Freezing one spin at a time: a lower bound for a 13-site piece of the square lattice in the Hubbard model

The sites, with one orbital each, lie on a square grid:

         1   2
 3   4   5   6
 7       8   9  10  11
                12  13

The 15 nearest-neighbour bonds are 1–2, 3–4–5–6, 8–9–10–11, 12–13, 1–5, 2–6, 3–7, 5–8, 6–9, 10–12 and 11–13. The Hamiltonian is H = −t Σ hᵢⱼ + U Σ nᵢ↑nᵢ↓, where hᵢⱼ = Σσ (c†ᵢσ cⱼσ + h.c.) hops along a bond. Here t = 1 and U = 3, so energies are in units of t.

We bound E₀, the lowest energy of this finite lattice model with 12 electrons, from below using only 13×13 matrices.

Bounds are rounded outwards (lower ones down, upper ones up), unless marked “about”. Gaps and percentages come from the printed numbers.

The one-electron levels are ±2.631, ±2.088, ±1.459, ±1.075, ±0.656 and 0 (three times), so 12 free electrons leave an open shell, with two in the three orbitals at 0. Minimizing the one-body part and the interaction separately gives about −15.82. From above, the best determinant found, which breaks spin symmetry with |n↑ − n↓| up to 0.74, gives −8.859 and a matrix-product state of bond dimension 200 gives E₀ ≤ −10.035, a correlation energy of 1.176.

Every multiplet has a state with six electrons of each spin. Write H = H↑ + H↓, where H↑ has the up spins' one-body terms and half of the interaction. The down electrons don't move in H↑ (a Falicov–Kimball model), so its minimum is found by freezing them on six sites, raising those by 1.5, and filling the lowest six levels. H↓ has the same minimum. There are 1,716 patterns, in 1,254 symmetry classes, and all were bounded in interval arithmetic in 0.06 s. These are the lowest eight and the highest two. A bond is cut if just one of its ends holds a frozen electron.

frozen on | equivalent patterns | bonds cut | moving electrons there | energy ≥
{1, 4, 6, 7, 8, 13} | 1 | 12 | 1.05 | −5.6102
{1, 6, 7, 8, 10, 13} | 1 | 13 | 1.07 | −5.6075
{4, 7, 8, 9, 11, 12} | 1 | 10 | 1.06 | −5.5841
{1, 4, 6, 7, 8, 10} | 1 | 13 | 1.08 | −5.5821
{4, 6, 7, 8, 10, 13} | 1 | 13 | 1.09 | −5.5799
{1, 4, 6, 7, 10, 13} | 1 | 13 | 1.11 | −5.5775
{1, 4, 7, 8, 10, 13} | 1 | 12 | 1.08 | −5.5768
{1, 4, 6, 8, 10, 13} | 1 | 14 | 1.13 | −5.5578
{1, 4, 5, 9, 10, 11} | 2 | 8 | 1.63 | −4.6669
{4, 5, 6, 9, 10, 11} | 2 | 7 | 1.59 | −4.6615

With {1, 4, 6, 7, 8, 13} frozen, the filled levels are −2.162, −1.725, −0.891, −0.575, −0.258 and 0, and the next is 0.880. Before rounding, the filled levels add up to the table's first energy, so E₀ ≥ 2×(−5.6102) = −11.2204. That closes 80% of the distance from −15.82 to the upper bound and leaves 101% of the correlation energy.

Nothing yet makes the frozen and the moving electrons share one density, as the two spins do at Sᶻ = 0 in any multiplet. Adding Σ wᵢ(nᵢ↑ − nᵢ↓) to H↑ and subtracting it from H↓ leaves H unchanged, and keeps the halves mirror images. A moving electron now pays wᵢ and a frozen one −wᵢ. The table gives mean densities per spin and site for the pattern above, each rounded on its own, and tuned values of w, with w₁ = 0.

equivalent sites | frozen | moving | trial state | w
1 | 1 | 0.17 | 0.44 | 0
2 | 0 | 0.78 | 0.46 | 0.04
3 | 0 | 0.75 | 0.47 | 0.06
4 | 1 | 0.20 | 0.42 | 0
5 | 0 | 0.72 | 0.45 | 0.08
6 | 1 | 0.19 | 0.45 | −0.03
7 | 1 | 0.15 | 0.45 | −0.04
8 | 1 | 0.17 | 0.43 | −0.01
9 | 0 | 0.67 | 0.46 | 0.09
10 | 0 | 0.41 | 0.48 | −0.01
11, 12 | 0 | 0.81 | 0.50 | −0.06
13 | 1 | 0.16 | 0.49 | −0.01

lowest patterns now | bonds cut | filled levels' sum ≥ | Σw over the pattern | energy ≥
{2, 4, 5, 7, 9, 13} | 12 | −5.2896 | 0.16 | −5.4496
{4, 5, 7, 9, 10, 13} | 11 | −5.3374 | 0.11 | −5.4474
{2, 5, 7, 9, 10, 13} | 13 | −5.2970 | 0.15 | −5.4470
{1, 2, 4, 7, 10, 13} | 10 | −5.4665 | −0.02 | −5.4465
{1, 4, 6, 8, 10, 13} | 14 | −5.5052 | −0.06 | −5.4452
{1, 3, 5, 9, 11, 12} | 13 | −5.3350 | 0.11 | −5.4450

So E₀ ≥ 2×(−5.4496) = −10.8992, and the gap shrinks by 27%, to 73% of the correlation energy. For other U and electron numbers N the same steps give:

U | N | a lowest pattern at w = 0 | bonds cut | E₀ ≥ | with tuned w | E₀ ≤ (determinant)
−4 | 12 | {2, 3, 5, 9, 11, 12} | 15 | −33.128 | −32.802 | −30.580
0.5 | 12 | {1, 6, 7, 8, 10, 13} | 13 | −14.816 | −14.744 | −14.522
2 | 12 | {1, 6, 7, 8, 10, 13} | 13 | −12.416 | −12.162 | −10.826
4 | 12 | {1, 4, 6, 7, 8, 13} | 12 | −10.283 | −9.908 | −7.442
8 | 12 | {4, 7, 8, 9, 11, 12} | 10 | −7.954 | −7.523 | −4.707
16 | 12 | {1, 2, 4, 7, 11, 12} | 9 | −6.245 | −5.786 | −3.369
3 | 6 | {1, 2, 7} | 3 | −11.648 | −11.197 | −10.235
3 | 8 | {2, 7, 8, 11} | 7 | −12.715 | −12.216 | −10.840
3 | 10 | {1, 6, 7, 11, 12} | 10 | −12.522 | −11.836 | −10.077
3 | 14 | {2, 3, 5, 9, 10, 11, 12} | 12 | −8.221 | −7.900 | −5.859
3 | 16 | {2, 3, 4, 5, 8, 9, 10, 13} | 10 | −3.522 | −2.836 | −1.077
3 | 18 | {1, 3, 4, 5, 6, 9, 10, 11, 13} | 7 | 2.285 | 2.784 | 4.160